LiHe⁴⁺ at a bond length of 0.3: from a local energy fitted at a few configurations to a proof

An electron moves around two fixed nuclei on the z axis: A, of charge 3, at z = −0.15, and B, of charge 2, at z = 0.15. Its distances are a from A and b from B. E is the ground-state energy. In atomic units, without the constant Coulomb energy between A and B,
  H = −∇²/2 + V, with V = −3/a − 2/b.
A large variational calculation gives E ≈ −9.99520 (computed), and the continuum starts at 0. The task is to prove a lower bound without a basis set.

Use the prolate spheroidal coordinates λ = 10(a + b)/3 and μ = 10(a − b)/3, and let p = λ² − μ², so that λ ≥ 1, −1 ≤ μ ≤ 1 and V = 20μ/(3p) − 100λ/(3p). The lowest state is unique and has no nodes, so it is a function of λ and μ. With Δ = ∇²,
  |∇λ|² = 400(λ² − 1)/(9p), |∇μ|² = 400(1 − μ²)/(9p), ∇λ·∇μ = 0, Δλ = 800λ/(9p), Δμ = −800μ/(9p).

The local energy of φ = exp(−S) is
  W = Hφ/φ = V + ΔS/2 − |∇S|²/2.
For any state ψ of this form, integration by parts gives ⟨ψ|H − W|ψ⟩ = ∫|∇ψ − ψ∇φ/φ|²/2 ≥ 0, so E ≥ inf W (Barta's inequality). Here S must be finite inside the region. It may have cusps, but no kink across a surface, which would add a delta function to W. It is easy to choose the coefficients that maximize the lowest W on a sample of configurations, but that proves nothing, since the optimum tends to push W down wherever it is not sampled. So minimize W numerically to find a counterexample, a simple configuration where W is lower, add it to the sample, and optimize again. The coefficients are rounded one at a time, optimizing the rest again. Rounding can lower W a little. The final bound is a round number just below inf W, and its gap to E comes from the printed numbers. Where W can diverge, the constraint is that its leading coefficient is not negative. Limits are for ε → 0⁺.

Take S = αλ + βμ + γμ² + δλ/(3 + λ) + η/(4 + μ), for which
  W = 400γ(1 − μ²)/(9p) + 100(4α − 3)λ/(9p) + 20(3 − 20β)μ/(9p) − 800γμ²/(9p) + 400δλ/(9p(3 + λ)) − 400δ(λ² − 1)/(9p(3 + λ)²) − 400δλ²/(9p(3 + λ)²) + 400δλ(λ² − 1)/(9p(3 + λ)³) + 400ημ/(9p(4 + μ)²) + 400η(1 − μ²)/(9p(4 + μ)³) − 200(α + δ/(3 + λ) − δλ/(3 + λ)²)²(λ² − 1)/(9p) − 200(1 − μ²)(β + 2γμ − η/(4 + μ)²)²/(9p).
The last three terms of S were picked by scanning about 40 simple ones, with constants sized from the variational wave function. That scan already optimized S over all configurations, and proved E ≥ −10.0105 with
  S = 0.66434λ + 0.21776μ − 0.0861μ² − 0.277λ/(3 + λ) + 0.9/(4 + μ).
Here the coefficients are found again from a sample, and the known optimum's gap to E sets how finely to round, and when to stop.

Begin with a sample of typical configurations, drawn at random from the variational wave function and moved to the nearest points of a coarse grid:
  λ = 3, μ = 0.5 (0.38 from B): W ≈ −11.0476 + 15.2381α − 2.53968β + 1.26984γ + 0.705467δ + 0.167222η − (4.50749α + 0.375624δ)² − (1.38013β + 1.38013γ − 0.0681546η)²
  λ = 3, μ = 0 (in the midplane): W ≈ −11.1111 + 14.8148α + 4.93827γ + 0.685871δ + 0.0771605η − (4.44444α + 0.37037δ)² − (1.57135β − 0.0982093η)²
  λ = 1.4, μ = −0.5 (0.14 from A): W ≈ −29.2398 + 36.3873α + 12.9955β + 6.49773γ + 4.75979δ − 0.606202η − (3.53209α + 0.547327δ)² − (3.12195β − 3.12195γ − 0.254853η)²
  λ = 2, μ = −1 (on the axis, 0.15 from A): W = −200α²/9 − 16αδ/3 − 8δ²/25 + 800α/27 + 400β/27 − 800γ/27 + 112δ/45 − 400η/243 − 220/9
  λ = 3, μ = 1 (on the axis, 0.30 from B): W = −200α²/9 − 100αδ/27 − 25δ²/162 + 50α/3 − 50β/9 − 100γ/9 + 125δ/162 + 2η/9 − 35/3
  λ = 3, μ = −0.5 (0.38 from A): W ≈ −11.8095 + 15.2381α + 2.53968β + 1.26984γ + 0.705467δ − 0.118469η − (4.50749α + 0.375624δ)² − (1.38013β − 1.38013γ − 0.112664η)²
  λ = 1, μ = 0.5 (between A and B, 0.075 from B): W ≈ −40 + 59.2593α − 29.6296β + 14.8148γ + 11.1111δ + 1.95092η − (4.71405β + 4.71405γ − 0.232792η)²
The last was added because the fit to the others lost too much in rounding.

Round 1. The best coefficients for the sample are about η = 0.92, δ = −0.313, γ = −0.086, β = 0.2186 and α = 0.66845, and the lowest W in it is then −9.9915. That is above the computed E, so W must be lower somewhere else.
A counterexample is λ = 1, μ = ε − 1 (at A), where
  εW → 200α/9 + 200β/9 − 400γ/9 + 25δ/6 − 200η/81 − 20.
With these coefficients that is −0.041, so W → −∞. Add it to the sample.

Round 2. The best coefficients for the sample are about η = 0.94, δ = −0.295, γ = −0.0865, β = 0.221 and α = 0.66582, and the lowest W in it is then −9.9928. That is above the computed E, so W must be lower somewhere else.
A counterexample is λ = 1.1, μ = 1 (on the axis, 0.015 from B), where
  W ≈ −142.857 + 232.804α − 211.64β − 423.28γ + 39.6129δ + 8.46561η − (4.71405α + 0.841293δ)².
With these coefficients that is −10.093. Add it to the sample.

Round 3. The best coefficients for the sample are about η = 0.96, δ = −0.295, γ = −0.087, β = 0.2222 and α = 0.66582, and the lowest W in it is then −9.9931. That is above the computed E, so W must be lower somewhere else.
A counterexample is λ = 1.05, μ = −1 (on the axis, 0.0075 from A), where
  W ≈ −406.504 + 455.285α + 433.604β − 867.209γ + 81.2639δ − 48.1783η − (4.71405α + 0.862194δ)².
With these coefficients that is −10.116. Add it to the sample.

Round 4. The best coefficients for the sample are about η = 0.96, δ = −0.292, γ = −0.087, β = 0.2224 and α = 0.6654, and the lowest W in it is then −9.9935. That is above the computed E, so W must be lower somewhere else.
A counterexample is λ = 1.2, μ = 0.9 (0.045 from B), where
  W ≈ −53.96825 + 84.65608α − 63.49206β − 100.8818γ + 13.14039δ + 2.758332η − (3.939579α + 0.6699964δ)² − (2.588811β + 4.659859γ − 0.1078222η)².
With these coefficients that is −10.0598. Add it to the sample.

Round 5. The best coefficients for the sample are about η = 1, δ = −0.291, γ = −0.08804, β = 0.2248 and α = 0.66529, and the lowest W in it is then −9.9944. That is above the computed E, so W must be lower somewhere else.
A counterexample is λ = 1.2, μ = −1 (on the axis, 0.030 from A), where
  W ≈ −106.0606 + 121.2121α + 101.0101β − 202.0202γ + 18.81464δ − 11.22334η − (4.714045α + 0.8017084δ)².
With these coefficients that is −10.0518. Add it to the sample.

Round 6. The best coefficients for the sample are about η = 1, δ = −0.288, γ = −0.0882, β = 0.22505 and α = 0.66486, and the lowest W in it is then −9.9951.
A counterexample is λ = 1.3, μ = 0 (in the midplane), where
  W ≈ −25.641 + 34.188α + 26.2985γ + 4.86231δ + 0.410914η − (3.01214α + 0.488719δ)² − (3.62619β − 0.226637η)².
With these coefficients that is −10.0338. Add it to the sample.

Round 7. The best coefficients for the sample are about η = 0.88, δ = −0.295, γ = −0.08564, β = 0.21634 and α = 0.6664, and the lowest W in it is then −9.9970.
A counterexample is λ = 6, μ = 0 (in the midplane), where
  W ≈ −5.5556 + 7.4074α + 1.2346γ + 0.09653δ + 0.01929η − (4.6481α + 0.17215δ)² − (0.78567β − 0.049105η)².
With these coefficients that is −10.0350. Add it to the sample.

Round 8. The best coefficients for the sample are about η = 0.882, δ = −0.274, γ = −0.0858, β = 0.217 and α = 0.66372, and the lowest W in it is then −9.9999.
A counterexample is λ = 1.5, μ = 0.9 (0.090 from B), where
  W ≈ −30.55556 + 46.2963α − 27.77778β − 44.1358γ + 5.588579δ + 1.20677η − (4.392052α + 0.6506744δ)² − (1.712337β + 3.082207γ − 0.07131767η)².
With these coefficients that is −10.0277. Add it to the sample.

Round 9. The best coefficients for the sample are about η = 0.895, δ = −0.274, γ = −0.08623, β = 0.2174 and α = 0.66383, and the lowest W in it is then −10.0018.
A counterexample is λ = 1.6, μ = −0.2 (0.21 from A), where
  W ≈ −21.6931 + 28.2187α + 3.52734β + 15.5203γ + 3.15277δ + 0.064283η − (3.70899α + 0.525849δ)² − (2.90957β − 1.16383γ − 0.201494η)².
With these coefficients that is −10.0172. Add it to the sample.

Round 10. The best coefficients for the sample are about η = 0.79, δ = −0.273, γ = −0.084, β = 0.2098 and α = 0.66413, and the lowest W in it is then −10.0082.
A counterexample is λ = 1.7, μ = −0.5 (0.18 from A), where
  W ≈ −22.72727 + 28.61953α + 8.417508β + 4.208754γ + 2.967366δ − 0.3926535η − (3.98862α + 0.5416868δ)² − (2.512595β − 2.512595γ − 0.2051098η)².
With these coefficients that is −10.0154. Add it to the sample.

Round 11. The best coefficients for the sample are about η = 0.85, δ = −0.271, γ = −0.08513, β = 0.2143 and α = 0.664, and the lowest W in it is then −10.0086.
A counterexample is λ = 1.7, μ = 0.9 (0.12 from B), where
  W ≈ −24.35897 + 36.32479α − 19.23077β − 30.55556γ + 3.766272δ + 0.8354563η − (4.493585α + 0.6102651δ)² − (1.424751β + 2.564551γ − 0.05933989η)².
With these coefficients that is −10.0143. Add it to the sample.

Round 12. The best coefficients for the sample are about η = 0.85, δ = −0.28, γ = −0.08505, β = 0.2139 and α = 0.66447, and the lowest W in it is then −10.0087.
A counterexample is λ = 1.5, μ = −1 (on the axis, 0.075 from A), where
  W ≈ −45.3333 + 53.3333α + 35.5556β − 71.1111γ + 6.43804δ − 3.95062η − (4.71405α + 0.698377δ)².
With these coefficients that is −10.0270. Add it to the sample.

Round 13. The best coefficients for the sample are about η = 0.85, δ = −0.275, γ = −0.08513, β = 0.2141 and α = 0.66425, and the lowest W in it is then −10.0090.
A counterexample is λ = 1.7, μ = −1 (on the axis, 0.11 from A), where
  W ≈ −33.5097 + 39.9765α + 23.5156β − 47.0312γ + 4.14489δ − 2.61284η − (4.71405α + 0.640205δ)².
With these coefficients that is −10.0111. Add it to the sample.

Round 14. The best coefficients for the sample are about η = 0.85, δ = −0.273, γ = −0.08517, β = 0.21415 and α = 0.66416, and the lowest W in it is then −10.0091.
A counterexample is λ = 5, μ = −1 (on the axis, 0.60 from A), where
  W = −200α²/9 − 25αδ/12 − 25δ²/512 + 250α/27 + 50β/27 − 100γ/27 + 25δ/144 − 50η/243 − 65/9.
With these coefficients that is −10.0112. Add it to the sample.

Round 15. The best coefficients for the sample are about η = 0.84, δ = −0.277, γ = −0.08495, β = 0.2134 and α = 0.66432, and the lowest W in it is then −10.0098.
A counterexample is λ = 1.6, μ = −0.4 (0.18 from A), where
  W ≈ −23.3333 + 29.6296α + 7.40741β + 9.62963γ + 3.31041δ − 0.23815η − (3.80058α + 0.538835δ)² − (2.78887β − 2.23109γ − 0.21519η)².
With these coefficients that is −10.0120. Add it to the sample.

Round 16. The best coefficients for the sample are about η = 0.87, δ = −0.277, γ = −0.08551, β = 0.2156 and α = 0.66433, and the lowest W in it is then −10.0100.
No configuration is much lower now. With S = 0.66433λ + 0.2156μ − 0.08551μ² − 0.277λ/(3 + λ) + 0.87/(4 + μ), the inequality W ≥ −10.011, with its denominators cleared, was verified rigorously for all configurations by Bernstein subdivision. That proves E ≥ −10.011, which leaves a gap of 0.016 to the computed E. This bound is worse than the −10.0105 that the scan had already proved. Without rounding, the lowest W in the sample could reach −10.0096 (computed). So no coefficients can give more than about that, and the rest of the gap needs more terms.